Raising a lower bound a few operators at a time: one Ti–O π bond and one empty orbital of TiO(CH₃)⁺ with its Ti–O bond stretched to 2.10 Å

TiO(CH₃)⁺, linear at the metal, with its Ti–O bond stretched from 1.60 to 2.10 Å. We keep 2 electrons in 3 atom-centred combinations of RHF/def2-SVP orbitals, and freeze the other 36. They are 1 = dyz(Ti), 2 = pz(O), 3 = s(Ti).

Let a_p and b_p remove an up and a down electron from orbital p, and E_pq = a_p†a_q + b_p†b_q. Then H = Σ h_pq E_pq + ½ Σ (pq|rs) (E_pq E_rs − δ_qr E_ps) is defined by these rounded integrals, with h_pq = h_qp and (pq|rs) = (qp|rs) = (rs|pq). Any others are set to zero. That can drop small repulsion integrals, apart from their mean field, which we add to h. With that and the rounding, this H is only a model of the active space. Energies are in millihartree.
h11 = −870, h22 = −1164, h33 = −744, h12 = −43
(11|11) = 625, (11|22) = 260, (11|33) = 359, (22|22) = 745, (22|33) = 221, (33|33) = 287
(12|12) = 4, (13|13) = 9, (23|23) = 3
(11|12) = −15, (22|12) = −8, (33|12) = −4

E₀ is the lowest energy of this finite-basis H for N↑ = 1 up and N↓ = 1 down electrons. Write u_p = a_p†a_p and d_p = b_p†b_p for the occupations. ⟨H⟩ is linear in the moments, the expectation values of normal-ordered products, which make up the reduced density matrices (RDMs). As H is real, we can take the state to be real, so that a product and its adjoint have the same moment. We also average every state over exchanging up and down, so that ⟨d1⟩ = ⟨u1⟩ and so on. Minimizing ⟨H⟩ over all values of the moments that meet a chosen set of necessary conditions is a semidefinite program, and gives a lower bound (the variational 2-RDM method, or bootstrap).

The N-representability conditions that we impose are:
- Sum rules: ⟨(N↑ − 1)X⟩ = ⟨(N↓ − 1)X⟩ = 0, where X is 1, a_p†a_q or b_p†b_q.
- Products of occupations have the moments of some probability distribution over determinants. Any other moment has the box bounds ±0.5.
- The square O†O has ⟨O†O⟩ ≥ 0 for every real combination O of the operators in a chosen basis, so that their moment matrix ⟨A†B⟩ is positive semidefinite. It has a block for each way of changing N↑ and N↓, up to exchanging them: a†a (with b†b and 1), a†b, aa, ba, a†a†, a†b†, a and a†. Complete blocks give the P (pair), Q (hole pair) and G (particle–hole) conditions. With only two electrons, P alone would already be exact.

This H is small enough to diagonalize, so we do that first. To make a trial state, we take the main kets of the exact lowest state, and optimize and round their amplitudes. This trial state, which we don't normalize, gives an upper bound. In its kets, pq creates the singlet pair a_p†b_q† + a_q†b_p†, and pp creates a_p†b_p†.
ψ = 50|12⟩ + 23|22⟩ + 8|11⟩
Its energy is U ≈ −1803.092. The orbitals hold 0.92, 1.08 and 0.00 electrons. By the gap we mean U minus the lower bound, and by a gain or loss a rise or fall of the lower bound. We also solve with complete blocks beforehand, and use that bound and E₀ to judge our progress and decide when to stop.

We start with an empty basis. The bound is then −1930.0.

At each step we look for single operators or small groups that would rule out the current minimizer, and shortlist them, mainly by cheap estimates that use ψ. We try each candidate by solving again, and keep the one that raises the bound most per operator. Those that we show or work through are picked afterwards: the winner, and a sample that favours large gains and violations. Choices are made before rounding, and ties or very near ties are broken arbitrarily. Gains, losses and computed bounds follow from the rounded gaps, so a very small gain or loss shows as zero. Moments, matrix entries, weights and other diagnostics are each rounded from unrounded values, so they can disagree in the last digits, or show as zero when small. Numbers are computed in floating point unless they are called proved. Proved bounds are rounded outwards, and the windows between them come from the printed numbers. By the minimizer we mean the optimal moments, taken near their analytic centre if they aren't unique.

The dual solution is a certificate: it writes ⟨H⟩ as the bound plus nonnegative terms, such as weighted squares. A term's slack is its value in ψ, so the slacks add up to the gap and show where the bound, or ψ, falls short. In a tight certificate, an operator's square can therefore have a large weight only if the operator nearly annihilates ψ. A certificate's split into squares isn't unique, so squares that we quote in different places can come from different splits.

Step 1. The gap is 126.9. We try 22 candidates, and show 12.
Terms with most slack, taking at most one from each block: 195(0.5 − ⟨a1†a2⟩) has 44; 191⟨u2d2⟩ has 18; 37(0.5 − ⟨d1a1†a2⟩) has 16.
(a) The minimizer has ⟨a1†b1†b2a2⟩ = −0.5 (0.03 in ψ; coefficient 8 in ⟨H⟩, counting every term with this moment), ⟨a1†b1†b3a3⟩ = −0.5 (0.00 in ψ; coefficient 18 in ⟨H⟩), ⟨a2†b2†b3a3⟩ = −0.5 (0.00 in ψ; coefficient 6 in ⟨H⟩), ⟨u1d1⟩ = 0, ⟨u2d2⟩ = 0 and ⟨u3d3⟩ = 0. For O = b1a1 + b2a2 + b3a3,
⟨O†O⟩ = ⟨u1d1⟩ + ⟨u2d2⟩ + ⟨u3d3⟩ + 2⟨a1†b1†b2a2⟩ + 2⟨a1†b1†b3a3⟩ + 2⟨a2†b2†b3a3⟩ = 0.00 + 0.00 + 0.00 − 1.00 − 1.00 − 1.00 = −3.00, against 0.17 in ψ.
Adding b1a1, b2a2 and b3a3 would constrain ⟨a1†b1†b3a3⟩, ⟨a1†b1†b2a2⟩ and ⟨a2†b2†b3a3⟩, whose box-bound terms have slack 9 + 4 + 3 = 16. They gain 16.0.
(b) The minimizer has ⟨d1a1†a2⟩ = 0.5 (0.07 in ψ; coefficient −60 in ⟨H⟩) and ⟨u1d2⟩ = 0.5. For O = b1a1 − 0.6 b1a2,
⟨O†O⟩ = ⟨u1d1⟩ + 0.36⟨u1d2⟩ − 1.2⟨d1a1†a2⟩ = 0.00 + 0.18 − 0.60 = −0.42, against 0.087 in ψ.
Adding b1a1 and b1a2 would constrain ⟨d1a1†a2⟩, whose box-bound term has slack 16. They gain 21.6.
(c) The minimizer has ⟨d2a1†a2⟩ = 0.5 (0.21 in ψ; coefficient −32 in ⟨H⟩). For O = b1a1 + b2a2 − 0.7 b2a1,
⟨O†O⟩ = ⟨u1d1⟩ + ⟨u2d2⟩ + 0.49⟨u1d2⟩ + 2⟨a1†b1†b2a2⟩ − 1.4⟨d1a1†a2⟩ − 1.4⟨d2a1†a2⟩ = 0.00 + 0.00 + 0.25 − 1.00 − 0.70 − 0.70 = −2.15, against less than 0.01 in ψ.
Adding b1a1, b2a1 and b2a2 would constrain ⟨d1a1†a2⟩, ⟨a1†b1†b2a2⟩ and ⟨d2a1†a2⟩, whose box-bound terms have slack 16 + 4 + 3 = 23. They gain 33.5.
Gains from other candidates: a1†a3, a3†a1 and b1†b3 → 17.8; a1†a3 and b1†b3 → 9.0; a1†b1 and a2†b1 → 21.6; a1†b3 and a2†b3 → 8.0; b1a1 and b2a1 → 21.6; b1a1 and b3a3 → 9.0; b3a2 and b2a3 → 3.0; a1†b3† and a2†b3† → 8.0; a3†b1† and a3†b2† → 8.0.
We keep b1a1, b2a1 and b2a2.

Step 2. The gap is 93.4. We try 22 candidates, and show 12.
Terms with most slack: 188(0.5 − ⟨a1†a2⟩) has 42; the square of b1a1 + 0.95 b2a2 − 0.07 b2a1 with weight 163 has 20.
(a) The minimizer has ⟨a1†a2⟩ = 0.5 (0.28 in ψ; coefficient −172 in ⟨H⟩), ⟨u1⟩ = 0.50, ⟨u2⟩ = 0.50, ⟨u1d1⟩ = 0.00, ⟨u1d2⟩ = 0.50 and ⟨d1a1†a2⟩ = 0.02. For O = a1†b2 − 0.6 a1†b1,
⟨O†O⟩ = [⟨u2⟩ − ⟨u1d2⟩] + 0.36[⟨u1⟩ − ⟨u1d1⟩] − 1.2[⟨a1†a2⟩ − ⟨d1a1†a2⟩] = 0.00 + 0.18 − 0.58 = −0.40, against 0.009 in ψ.
Adding a1†b1 and a1†b2 would constrain ⟨a1†a2⟩, whose box-bound term has slack 42. They gain 61.8.
(b) The minimizer has ⟨d2a1†a2⟩ = 0.02 (0.21 in ψ; coefficient −32 in ⟨H⟩) and ⟨u2d2⟩ = 0.00. For O = a2†b1 − 0.6 a2†b2,
⟨O†O⟩ = [⟨u1⟩ − ⟨u1d2⟩] + 0.36[⟨u2⟩ − ⟨u2d2⟩] − 1.2[⟨a1†a2⟩ − ⟨d2a1†a2⟩] = 0.00 + 0.18 − 0.58 = −0.40, against 0.087 in ψ.
Adding a2†b1 and a2†b2 would constrain ⟨a1†a2⟩, whose box-bound term has slack 42. They gain 61.8.
(c) The minimizer has ⟨a1†b2†b1a2⟩ = −0.5 (0.45 in ψ; coefficient 8 in ⟨H⟩). For O = a1†b1† + 0.7 a1†b2† + 0.7 a2†b1†,
⟨O†O⟩ = [1 − 2⟨u1⟩ + ⟨u1d1⟩] + 0.98[1 − ⟨u1⟩ − ⟨u2⟩ + ⟨u1d2⟩] + 2.8[⟨d1a1†a2⟩ − ⟨a1†a2⟩] + 0.98⟨a1†b2†b1a2⟩ = 0.00 + 0.49 − 1.34 − 0.49 = −1.34, against 0.39 in ψ.
Adding a1†b1†, a1†b2† and a2†b1† would constrain ⟨a1†a2⟩ and ⟨a1†b2†b1a2⟩, whose box-bound terms have slack 42 + 8 = 50. They gain 47.3.
Gains from other candidates: a1†a3 and b1†b3 → 9.0; a1†a3, b1†b3 and b3†b1 → 17.7; a1†a3 and b3†b1 → 8.7; a1†b3 and a2†b3 → 61.8; b1a2 → 0.5; b3a3 → 12.0; a1†b1† and a2†b1† → 39.3; a1†b2† and a2†b2† → 61.7; a2†b1† and a2†b2† → 61.7.
We keep a1†b1 and a1†b2. To see why a1†b2 and a1†b1 go together, note that a1†b2|22⟩ = a1†b1|12⟩. These kets have amplitudes 23 and 50 in ψ, so they cancel in a1†b2 − 0.46 a1†b1. Its square averages to 0 in ψ, against 0.095 for a1†b2 alone. The new certificate has a1†b1 in the square of a1†b2 − 0.45 a1†b1, with weight 207.

Step 3. The gap is 31.6. We try 22 candidates, and show 8.
Terms with most slack: 18(0.5 + ⟨a1†b3†b1a3⟩) has 9; 18(0.5 + ⟨a1†b1†b3a3⟩) has 9; 8.0(0.5 + ⟨a1†b2†b1a2⟩) has 8.
(a) The minimizer has ⟨a2†b2†b3a3⟩ = −0.5 (0.00 in ψ; coefficient 6 in ⟨H⟩), ⟨a1†b1†b3a3⟩ = −0.5 (0.00 in ψ; coefficient 18 in ⟨H⟩), ⟨u1⟩ = 0.46, ⟨u2⟩ = 0.54, ⟨u3⟩ = 0, ⟨u1d1⟩ = 0.01, ⟨u2d2⟩ = 0.09, ⟨u3d3⟩ = 0 and ⟨a1†b1†b2a2⟩ = 0.03. For O = a2†b2† + 0.8 a1†b1† + 0.7 a3†b3†,
⟨O†O⟩ = [1 − 2⟨u2⟩ + ⟨u2d2⟩] + 0.64[1 − 2⟨u1⟩ + ⟨u1d1⟩] + 0.49[1 − 2⟨u3⟩ + ⟨u3d3⟩] + 1.6⟨a1†b1†b2a2⟩ + 1.4⟨a2†b2†b3a3⟩ + 1.12⟨a1†b1†b3a3⟩ = 0.01 + 0.06 + 0.49 + 0.05 − 0.70 − 0.56 = −0.65, against 0.61 in ψ.
Adding a1†b1†, a2†b2† and a3†b3† would constrain ⟨a1†b1†b3a3⟩ and ⟨a2†b2†b3a3⟩, whose box-bound terms have slack 9.0 + 3.0 = 12.0. They gain 5.6.
(b) The minimizer has ⟨a1†b3†b1a3⟩ = −0.5 (0.00 in ψ; coefficient 18 in ⟨H⟩). For O = a3†b3 − 0.6 a1†b1,
⟨O†O⟩ = [⟨u3⟩ − ⟨u3d3⟩] + 0.36[⟨u1⟩ − ⟨u1d1⟩] + 1.2⟨a1†b3†b1a3⟩ = 0.00 + 0.16 − 0.60 = −0.44, against 0.16 in ψ.
Adding a3†b3 would constrain ⟨a1†b3†b1a3⟩, whose box-bound term has slack 9.0. It gains 8.0.
(c) The minimizer has ⟨u1u3⟩ = 0. For O = b1†b3 + 0.8 a1†a3 + 0.5 a3†a1,
⟨O†O⟩ = 1.64[⟨u3⟩ − ⟨u1u3⟩] + 0.25[⟨u1⟩ − ⟨u1u3⟩] + 1.6⟨a1†b3†b1a3⟩ + ⟨a1†b1†b3a3⟩ = 0.00 + 0.12 − 0.80 − 0.50 = −1.18, against 0.11 in ψ.
Adding a1†a3, a3†a1 and b1†b3 would constrain ⟨a1†b3†b1a3⟩ and ⟨a1†b1†b3a3⟩, whose box-bound terms have slack 9.0 + 9.0 = 18.0. They gain 16.9.
Gains from other candidates: a1†a3 and b3†b1 → 7.9; a2†a3 and b3†b2 → 2.9; a2†b2 → 6.0; b3a3 → 12.0; a1†b1†, a1†b2† and a2†b1† → 6.3.
We keep b3a3, which takes a pair from s(Ti). Since b3a3 takes an electron from the nearly empty s(Ti), it nearly annihilates ψ, and its square averages to about 0 there. The new certificate has b3a3 in the square of b3a3 + 0.015 b1a1 + …, with weight 606, and its cross terms with b3a3 supply all of the coefficient 18 of ⟨a1†b1†b3a3⟩ in ⟨H⟩.

Step 4. The gap is 19.59. We try 13 candidates, and show 9.
Slack in each block or other part of the certificate, leaving out any that rounds to zero: box bounds 19.6.
(a) The minimizer has ⟨a1†b3†b1a3⟩ = −0.5 (0.00 in ψ; coefficient 18 in ⟨H⟩), ⟨u1⟩ = 0.46, ⟨u3⟩ = 0, ⟨u1d1⟩ = 0.01 and ⟨u3d3⟩ = 0. For O = a3†b3 − 0.6 a1†b1,
⟨O†O⟩ = [⟨u3⟩ − ⟨u3d3⟩] + 0.36[⟨u1⟩ − ⟨u1d1⟩] + 1.2⟨a1†b3†b1a3⟩ = 0.00 + 0.16 − 0.60 = −0.44, against 0.16 in ψ.
Adding a3†b3 would constrain ⟨a1†b3†b1a3⟩, whose box-bound term has slack 9.0. It gains 7.94.
(b) The minimizer has ⟨a1†b2†b1a2⟩ = −0.5 (0.45 in ψ; coefficient 8 in ⟨H⟩), ⟨u1d2⟩ = 0.45, ⟨u2d2⟩ = 0.09 and ⟨d2a1†a2⟩ = 0.20. For O = b2a2 − 0.9 b2a1 − 0.9 b1a2,
⟨O†O⟩ = ⟨u2d2⟩ + 1.62⟨u1d2⟩ − 3.6⟨d2a1†a2⟩ + 1.62⟨a1†b2†b1a2⟩ = 0.09 + 0.73 − 0.72 − 0.81 = −0.71, against 0.80 in ψ.
Adding b1a2 would constrain ⟨a1†b2†b1a2⟩, whose box-bound term has slack 7.6. It gains 7.57.
Gains from other candidates: a1†a3 and b1†b3 → 9.00; a2†a3 and b2†b3 → 3.00; a3†a1 and b3†b1 → 0.68; b3a1 and b1a3 → 9.00; b3a2 and b2a3 → 3.00; a1†b1†, a1†b2† and a2†b1† → 6.27; a1†b2†, a2†b1† and a2†b2† → 7.48.
We keep a3†b3, which flips the spin in s(Ti). The new certificate has a3†b3 in the square of a3†b3 − 0.25 a1†b1, with weight 36, and its cross terms with a3†b3 supply all of the coefficient 18 of ⟨a1†b3†b1a3⟩ in ⟨H⟩.

In tables, O combines the new operators, and perhaps some already in the basis, so that its square has a negative average at the minimizer.

Step 5. The gap is 11.65. We try 19 candidates, and show 7.
Slack by part: box bounds 10.6, a†b 1.0, ba 0.1.
The off-diagonal moments that lower the minimizer's energy most, relative to ψ, are ⟨a1†b2†b1a2⟩ = −0.5 (0.45 in ψ; coefficient 8 in ⟨H⟩), ⟨a2†b3†b2a3⟩ = −0.5 (0.00 in ψ; coefficient 6 in ⟨H⟩), ⟨a1†b3†b1a3⟩ = −0.11 (0.00 in ψ; coefficient 18 in ⟨H⟩) and ⟨d3a1†a2⟩ = 0.032 (0.000 in ψ; coefficient −16 in ⟨H⟩).
add | O | ⟨O†O⟩ | in ψ | gain
a1†a3, b2†b3 | a1†a3 + b2†b3 | −0.045 | 0 | 0.79
a2†a1, u2, b2†b1 | a2†a1 + 0.9 b2†b1 − 0.6 u2 | −0.41 | 1.3 | 1.79
a2†a3, b2†b3 | a2†a3 + b2†b3 | −0.95 | 0 | 2.81
a2†b2 | a3†b3 − 0.7 a2†b2 | −0.45 | 0.22 | 7.69
b1a2 | b2a2 − 0.9 b2a1 − 0.9 b1a2 | −0.64 | 0.80 | 7.47
b3a2, b2a3 | b3a2 + b2a3 | −0.95 | 0 | 2.81
a1†b1†, a1†b2†, a2†b1† | a1†b1† + 0.9 a1†b2† + 0.9 a2†b1† | −0.66 | 0.80 | 4.44
We keep a2†b2, which flips the spin in pz(O). The new certificate has a2†b2 in the square of a1†b2 − 0.37 a1†b1 − 0.28 a3†b3 + 0.08 a2†b2, with weight 137, and its cross terms with a2†b2 supply −22 of the coefficient −32 of ⟨d2a1†a2⟩ in ⟨H⟩.

If a square averages to −v at the minimizer, forcing it up to zero should raise the bound by about kv²/2, where k is its stiffness. A new operator often gains more than that, since it allows other squares too. One extra solve gives the stiffness of every square: 1/k = gᵀ(∇²Φ)⁻¹g, where g is the gradient of that average with respect to the independent moments, and Φ = −μ Σ log det is the interior-point solver's barrier, summed over the blocks and scalar inequalities, at the central path's point with μ = gap/200. These estimates can be a poor guide, so we leave them out at steps where box bounds account for much of the gap, and out of a step's table, or its set of worked examples, if that has an estimate far above the gap.

Step 6. The gap is 3.96. We try 22 candidates, and show 9.
Slack by part: a†b 0.69, ba 3.27.
(a) The minimizer has ⟨d2a1†a2⟩ = −0.09 (0.21 in ψ; coefficient −32 in ⟨H⟩), ⟨u1⟩ = 0.44, ⟨u2⟩ = 0.50, ⟨u1d2⟩ = 0.43, ⟨u2d2⟩ = 0.02 and ⟨a1†a2⟩ = 0.25. For O = a2†b1 − 0.5 a2†b2,
⟨O†O⟩ = [⟨u1⟩ − ⟨u1d2⟩] + 0.25[⟨u2⟩ − ⟨u2d2⟩] − [⟨a1†a2⟩ − ⟨d2a1†a2⟩] = 0.01 + 0.12 − 0.34 = −0.21, against 0.052 in ψ.
Adding a2†b1 would give the enlarged matrix the lowest eigenvalue −0.23, whose eigenvector's square has stiffness 75, which suggests a gain of 2.0. It gains 3.94.
(b) The minimizer has ⟨d3a1†a2⟩ = 0.27 (0.00 in ψ; coefficient −16 in ⟨H⟩), ⟨u3⟩ = 0.06 and ⟨u1u2⟩ = 0. For O = d3 − 0.5 a1†a2,
⟨O†O⟩ = ⟨u3⟩ + 0.25[⟨u2⟩ − ⟨u1u2⟩] − ⟨d3a1†a2⟩ = 0.060 + 0.125 − 0.270 = −0.085, against 0.14 in ψ.
Adding a1†a2 and d3 would give eigenvalue −0.074 and stiffness 130, so we expect 0.36. They gain 0.35.
(c) The minimizer has ⟨a1†b3†b1a3⟩ = −0.15 (0.00 in ψ; coefficient 18 in ⟨H⟩) and ⟨u1u3⟩ = 0. For O = a1†a3 + b1†b3,
⟨O†O⟩ = 2[⟨u3⟩ − ⟨u1u3⟩] + 2⟨a1†b3†b1a3⟩ = 0.120 − 0.300 = −0.180, against 0 in ψ.
Adding a1†a3 and b1†b3 would give eigenvalue −0.094 and stiffness 2200, so we expect 10, except that a gain can't exceed the gap. They gain 1.40.
Gains from other candidates: a1†a2, a2†a1 and d3 → 1.01; a1†b3 and a2†b3 → 3.81; b3a1 and b1a3 → 2.35; b1a2 → 3.48; a1†b2†, a2†b1† and a2†b2† → 3.83; a2†b1† and a2†b2† → 3.81.
We keep a2†b1, which moves an electron from dyz(Ti) to pz(O) and flips its spin. Note that a2†b1|11⟩ = a2†b2|12⟩. These kets have amplitudes 8 and 50 in ψ, so they cancel in a2†b1 − 0.16 a2†b2. Its square averages to 0 in ψ, against 0.011 for a2†b1 alone. The new certificate has a2†b1 in the square of a2†b1 − 0.2 a1†b2 − 0.15 a2†b2 + 0.1 a1†b1 + …, with weight 402, and its cross terms with a2†b1 supply −124 of the coefficient −172 of ⟨a1†a2⟩ in ⟨H⟩.

With 9 operators added, the bound is −1803.109 and the gap is 0.017. We stop here, because little is left to gain in this way.

Completing every block, which gives all of P, Q and G, would leave a gap of 0.017. Adding the T1 and T2 conditions as well, ⟨O†O + OO†⟩ ≥ 0 for every cubic O, would leave 0.017.

For a proof in whole numbers, we take the conditions that we chose, and leave out operators or split blocks wherever that loses little. We then search for whole numbers near their sum-of-squares certificate for 10⟨H⟩, by lattice reduction and simulated annealing. Each Gram matrix Z below is given by its lower triangle. It is positive semidefinite, since in Gaussian elimination every pivot is positive, and so Σ Z_AB ⟨A†B⟩ ≥ 0.

a2†b1: 3115
a1†b2: −1392 1709
a1†b1: 910 −690 430
a3†b3: −96 96 −90 242
a2†b2: −250 330 −40 −30 154
Pivots: 3115, 1087, 90, 211, 0.52

b3a3: 4887
b1a1: 90 3748
b2a2: 30 −1352 491
Pivots: 4887, 3746, 2.5

Sum rules: (N↑ − 1)(−160 a1†a2 − 160 b1†b2)
Subtract the averages of all these from 10⟨H⟩. For example, these coefficients of 10⟨H⟩ split as follows:
⟨a1†a2⟩: −1720 = −1880 (a†b) + 160 (sum rules)
⟨d1a1†a2⟩: −600 = −440 (a†b) − 160 (sum rules)
⟨a1†b2†b1a2⟩: 80 = 80 (a†b)
⟨a1†b1†b2a2⟩: 80 = 2784 (a†b) − 2704 (ba)
⟨d2a1†a2⟩: −320 = −160 (a†b) − 160 (sum rules)
The part of the remainder that has only occupations is −20945⟨u1⟩ − 25143⟨u2⟩ − 15122⟨u3⟩ + 5120⟨u1u2⟩ + 7000⟨u1u3⟩ + 2932⟨u1d1⟩ + 10024⟨u1d2⟩ + 7180⟨u1d3⟩ + 4360⟨u2u3⟩ + 7113⟨u2d2⟩ + 4420⟨u2d3⟩ − 1775⟨u3d3⟩.
Its values on determinants, each averaged with its image under the exchange of up and down, are −18032 on u1d2, −18030 on u2d2, −18013 on u1d1, −17922.5 on u2d3, −16897 on u3d3 and −14443.5 on u1d3.
Every other moment cancels.
So E₀ ≥ −18032/10. The computed bound was −1803.109, so this shorter proof gives up 0.091.

With the trial state, we have proved −1803.200 ≤ E₀ ≤ −1803.092, a window of 0.108. Our earlier diagonalization gave E₀ ≈ −1803.109, so the lower bound is off by 0.091 and the upper by 0.017.